The total spin of the ground state of a Heisenberg magnet on a graph of five sites and five bonds

Site i has spin sᵢ and spin vector Sᵢ (ħ = 1). How large can the total spin of a ground state be, and how much does a larger spin cost?
  (a) H = S₁·S₂ + S₁·S₃ + S₂·S₃ + S₃·S₄ + S₄·S₅, with spin 1/2 on sites 1, 2 and 4; 1 on sites 3 and 5
  (b) H = S₁·S₂ + 2S₁·S₃ + 2S₂·S₃ + S₃·S₄ + 2S₄·S₅, with all spins 1
  (c) H = 2S₁·S₂ + 2S₁·S₃ + 2S₂·S₃ + S₃·S₄ + 4S₄·S₅, with spin 3/2 on sites 1, 2, 3 and 4; 1/2 on site 5

Bounds are rounded outwards (lower ones down, upper ones up). Percentages come from the rounded numbers as printed.

(a) First take the state with
  S₁ + S₂ (spin 1) and S₃ coupled to spin 0, with scalar product −2
  S₅ and S₄ coupled to spin 1/2 up, with scalar product −1 and ⟨S₄ᶻ⟩ = −1/6, ⟨S₅ᶻ⟩ = 2/3
In a group of sites at its largest spin p, Sᵢ acts as sᵢ/p times the group's spin, and an inner bond gives sᵢsⱼ. The moments follow from a rule: if spins p and q are coupled to total spin S with Sᶻ = S, the first has the mean z component [S(S+1) + p(p+1) − q(q+1)]/(2S + 2). A bond between separate factors of the state gives ⟨Sᵢᶻ⟩⟨Sⱼᶻ⟩. This gives ⟨H⟩ = 1/4 − 1 − 1 − 1 = −11/4 = −2.75.

If the spins of two groups of sites add up to p ≥ q, the scalar product of their spin vectors is at least −q(p + 1). Over all pairs of a group with total spin S, Σ Sᵢ·Sⱼ = [S(S+1) − Σ sᵢ(sᵢ+1)]/2. Two groups of sites whose spins add up to p and q have, at total spin S, a scalar product of at least [S(S+1) − p(p+1) − q(q+1)]/2. When a block's field μ equals one of its allowed values of S, S(S+1)/2 − μS is least there. A multiplet of spin 3/2 or more has a member with Σᵢ Sᵢᶻ ≥ 3/2. On it, write H as the sum of the left sides in
  (2/3)S₃·S₄ ≥ −(2/3)·(1/2)·2 = −2/3
  (2/3)[S₄·S₅ − (3/2)(S₄ + S₅)ᶻ] ≥ (2/3)[(15/4 − 3/4 − 2)/2 − 9/4] = −7/6
  (1/3)S₄·(S₃ + S₅) ≥ −(1/3)·(1/2)·3 = −1/2
  S₁·S₂ + S₁·S₃ + S₂·S₃ − (S₁ + S₂ + S₃)ᶻ ≥ (2 − 2·(3/4) − 2)/2 − 1 = −7/4
  Σᵢ Sᵢᶻ ≥ 3/2
The shared terms add up: 2/3 + 1/3 = 1 for S₃·S₄, S₄·S₅; −(2/3)·(3/2) + 1 = 0 for S₄ᶻ, S₅ᶻ; −1 + 1 = 0 for S₁ᶻ, S₂ᶻ, S₃ᶻ. So its energy is at least −31/12 ≥ −2.5834.

Every ground state therefore has spin 1/2, and reaching spin 3/2 costs at least −31/12 + 11/4 = 1/6 ≥ 0.1666. Numerically (uncertified) the two energies are −3.006 and −2.301, so that is 24% of the true cost.

(b) First take the state with
  S₁ + S₂ (spin 2) and S₃ coupled to spin 1 up, with scalar product −3 and ⟨S₁ᶻ⟩ = ⟨S₂ᶻ⟩ = 3/4, ⟨S₃ᶻ⟩ = −1/2
  the singlet S₄·S₅ = −2
This gives ⟨H⟩ = 1 + 2·(−3/2) + 2·(−3/2) + 2·(−2) = −9.

A multiplet of spin 2 or more has a member with Σᵢ Sᵢᶻ ≥ 2. On it, write H as the sum of the left sides in
  2[S₄·S₅ − (S₄ + S₅)ᶻ] ≥ 2[(2 − 2·2)/2 − 1] = −4
  S₃·(S₁ + S₂ + S₄) ≥ −1·4 = −4
  S₁·S₂ + S₁·S₃ + S₂·S₃ − 2(S₁ + S₂ + S₃)ᶻ ≥ (6 − 3·2)/2 − 4 = −4
  2Σᵢ Sᵢᶻ ≥ 4
Here −2 + 2 = 0 for S₄ᶻ, S₅ᶻ; 1 + 1 = 2 for S₁·S₃, S₂·S₃; −1·2 + 2 = 0 for S₁ᶻ, S₂ᶻ, S₃ᶻ. So its energy is at least −8.

Every ground state therefore has spin at most 1, and reaching spin 2 costs at least −8 + 9 = 1. Numerically the two energies are −9.350 and −7.650, so that is 59% of the true cost.

(c) First take the state with
  S₄ and S₃ + S₅ (spin 2) coupled to spin 1/2 up, with scalar product −9/2 and ⟨S₃ᶻ⟩ = 3/4, ⟨S₄ᶻ⟩ = −1/2, ⟨S₅ᶻ⟩ = 1/4
  the singlet S₁·S₂ = −15/4
This gives ⟨H⟩ = 2·(−15/4) − 27/8 + 4·(−9/8) = −123/8 = −15.375.

A multiplet of spin 7/2 or more has a member with Σᵢ Sᵢᶻ ≥ 7/2. On it, write H as the sum of the left sides in
  (1/2)S₄·S₅ ≥ −(1/2)·(1/2)·(5/2) = −5/8
  (5/2)[S₄·S₅ − 2(S₄ + S₅)ᶻ] ≥ (5/2)[(6 − 15/4 − 3/4)/2 − 4] = −65/8
  S₄·(S₃ + S₅) ≥ −(3/2)·3 = −9/2
  2[S₁·S₂ + S₁·S₃ + S₂·S₃ − (5/2)(S₁ + S₂ + S₃)ᶻ] ≥ 2[(35/4 − 3·(15/4))/2 − 25/4] = −15
  5Σᵢ Sᵢᶻ ≥ 35/2
Here 1/2 + 5/2 + 1 = 4 for S₄·S₅; −(5/2)·2 + 5 = 0 for S₄ᶻ, S₅ᶻ; −2·(5/2) + 5 = 0 for S₁ᶻ, S₂ᶻ, S₃ᶻ. So its energy is at least −43/4 = −10.75.

Every ground state therefore has spin at most 5/2, and reaching spin 7/2 costs at least −43/4 + 123/8 = 37/8 = 4.625. Numerically the two energies are −17.900 and −8.190, so that is 48% of the true cost.